Testing second-order perturbation theory for a linear rotor in an axial field

(a) A linear rotor has H = L² + V with V = −2 cos θ − 3 cos²θ, in units of its rotational constant. E₀ is its lowest energy with L_z = 1. Let C be the energy through second order in P = V. First order is too high and the second-order term is negative, which suggests E₀ ≥ C. Prove or refute this.
(b) As in (a), with V = −2 cos θ − 6 cos²θ.

Bounds are rounded outwards (lower ones down, upper ones up), and in the proof C is rounded towards E₀. Gaps and percentages come from the rounded numbers as printed.

(a) Writing ψ = f(θ) sin θ e^(iϕ) turns H into −∇² + V on f, where ∇²f = f″ + 3f′ cot θ, with weight sin³θ, and V gains the constant 2. With c = cos θ ∈ [−1, 1] and the constant 2 included, V = −3c² − 2c + 2.

Without P = −3c² − 2c the state is φ = 1, at energy 2. Averaging over the normalized measure, ⟨cⁿ⁺²⟩/⟨cⁿ⟩ = (n + 1)/(n + 5) and odd moments vanish, so ⟨c²⟩ = 1/5 and ⟨c⁴⟩ = 3/35. Then the first order is ⟨−3c² − 2c⟩ = −3/5. The correction gφ solves −∇²g = 3c² + 2c − 3/5, and matching powers gives g = 3c²/10 + c/2. The second order is
  ⟨g(P + 3/5)⟩ = ⟨−9c⁴/10 − 21c³/10 − 41c²/50 + 3c/10⟩ = −27/350 − 41/250 = −211/875
so C = 2 − 3/5 − 211/875 = 1014/875 > 1.158.

Take f = 1 + c/2 + c²/2, so that f′ = (−c − 1/2) sin θ. Averaging over the normalized measure, ⟨cⁿ⁺²⟩/⟨cⁿ⟩ = (n + 1)/(n + 5) and odd moments vanish, so ⟨c²⟩ = 1/5, ⟨c⁴⟩ = 3/35 and ⟨c⁶⟩ = 1/21. Then
  norm = ⟨c⁴/4 + c³/2 + 5c²/4 + c + 1⟩ = 3/140 + 1/4 + 1 = 89/70
  kinetic = ⟨−c⁴ − c³ + 3c²/4 + c + 1/4⟩ = −3/35 + 3/20 + 1/4 = 11/35
  potential = ⟨−3c⁶/4 − 2c⁵ − 17c⁴/4 − 9c³/2 − 5c²/2 + 2⟩ = −1/28 − 51/140 − 1/2 + 2 = 11/10
and E₀ ≤ (11/35 + 11/10)/(89/70) = 99/89 < 1.113. That is less than C, so the claim is false.

A valid lower bound. For real W(θ), integrating ‖f′ + Wf‖² by parts gives H = A†A + U, with A = d/dθ + W and U = V + div W − W², where div W = W′ + 3W cot θ. As A†A ≥ 0, E₀ ≥ inf U, and a number lies under U if the difference can be written with no negative term. With W = (bc + a) sin θ, U = b²c⁴ + 2abc³ + (a² − b² + 5b − 3)c² + (−2ab + 4a − 2)c − a² − b + 2, and inf U is largest near a = 0.568 and b = 0.564. For W = (3c/5 + 3/5) sin θ,
  div W = 3c² + 12c/5 − 3/5 and W² = −9c⁴/25 − 18c³/25 + 18c/25 + 9/25
  U = 9c⁴/25 + 18c³/25 − 8c/25 + 26/25
  U − 71/75 = 9c⁴/25 + 18c³/25 − 8c/25 + 7/75 = (c − 1/3)²(c + 1)(9c/25 + 3/5) + (2/75)(1 − c) ≥ 0
so E₀ ≥ 71/75 > 0.946.

So 0.946 ≤ E₀ ≤ 1.113, a gap of 2.7% of the height above the bottom of the well (6.09). Numerically (uncertified) E₀ ≈ 1.0911. On the same scale the lower bound misses it by 2.4%, and the upper by 0.36%. C ≈ 1.1589 lies above the numerical E₀ by 1.1% of that scale.

(b) With c = cos θ ∈ [−1, 1] and the constant 2 included, V = −6c² − 2c + 2.

Without P = −6c² − 2c the state is φ = 1, at energy 2. Averaging over the normalized measure, ⟨cⁿ⁺²⟩/⟨cⁿ⟩ = (n + 1)/(n + 5) and odd moments vanish, so ⟨c²⟩ = 1/5 and ⟨c⁴⟩ = 3/35. Then the first order is ⟨−6c² − 2c⟩ = −6/5. The correction gφ solves −∇²g = 6c² + 2c − 6/5, and matching powers gives g = 3c²/5 + c/2. The second order is
  ⟨g(P + 6/5)⟩ = ⟨−18c⁴/5 − 21c³/5 − 7c²/25 + 3c/5⟩ = −54/175 − 7/125 = −319/875
so C = 2 − 6/5 − 319/875 = 381/875 > 0.435.

Take f = 1 + c + c², so that f′ = (−2c − 1) sin θ. Averaging over the normalized measure, ⟨cⁿ⁺²⟩/⟨cⁿ⟩ = (n + 1)/(n + 5) and odd moments vanish, so ⟨c²⟩ = 1/5, ⟨c⁴⟩ = 3/35 and ⟨c⁶⟩ = 1/21. Then
  norm = ⟨c⁴ + 2c³ + 3c² + 2c + 1⟩ = 3/35 + 3/5 + 1 = 59/35
  kinetic = ⟨−4c⁴ − 4c³ + 3c² + 4c + 1⟩ = −12/35 + 3/5 + 1 = 44/35
  potential = ⟨−6c⁶ − 14c⁵ − 20c⁴ − 14c³ − 4c² + 2c + 2⟩ = −2/7 − 12/7 − 4/5 + 2 = −4/5
and E₀ ≤ (44/35 − 4/5)/(59/35) = 16/59 < 0.272. That is less than C, so the claim is false.

A valid lower bound. With W = (bc + a) sin θ, U = b²c⁴ + 2abc³ + (a² − b² + 5b − 6)c² + (−2ab + 4a − 2)c − a² − b + 2, and inf U is largest near a = 0.644 and b = 1.13. For W = (6c/5 + 3/5) sin θ,
  div W = 6c² + 12c/5 − 6/5 and W² = −36c⁴/25 − 36c³/25 + 27c²/25 + 36c/25 + 9/25
  U = 36c⁴/25 + 36c³/25 − 27c²/25 − 26c/25 + 11/25
  U + 1/10 = (36/25)(c² + c/2 − 7/12)² + (1/5)(c − 1/2)² + c²/25 ≥ 0
so E₀ ≥ −1/10 = −0.1.

So −0.100 ≤ E₀ ≤ 0.272, a gap of 4.5% of the height above the bottom of the well (8.24). Numerically (uncertified) E₀ ≈ 0.2420. On the same scale the lower bound misses it by 4.2%, and the upper by 0.36%. C ≈ 0.4354 lies above the numerical E₀ by 2.3% of that scale.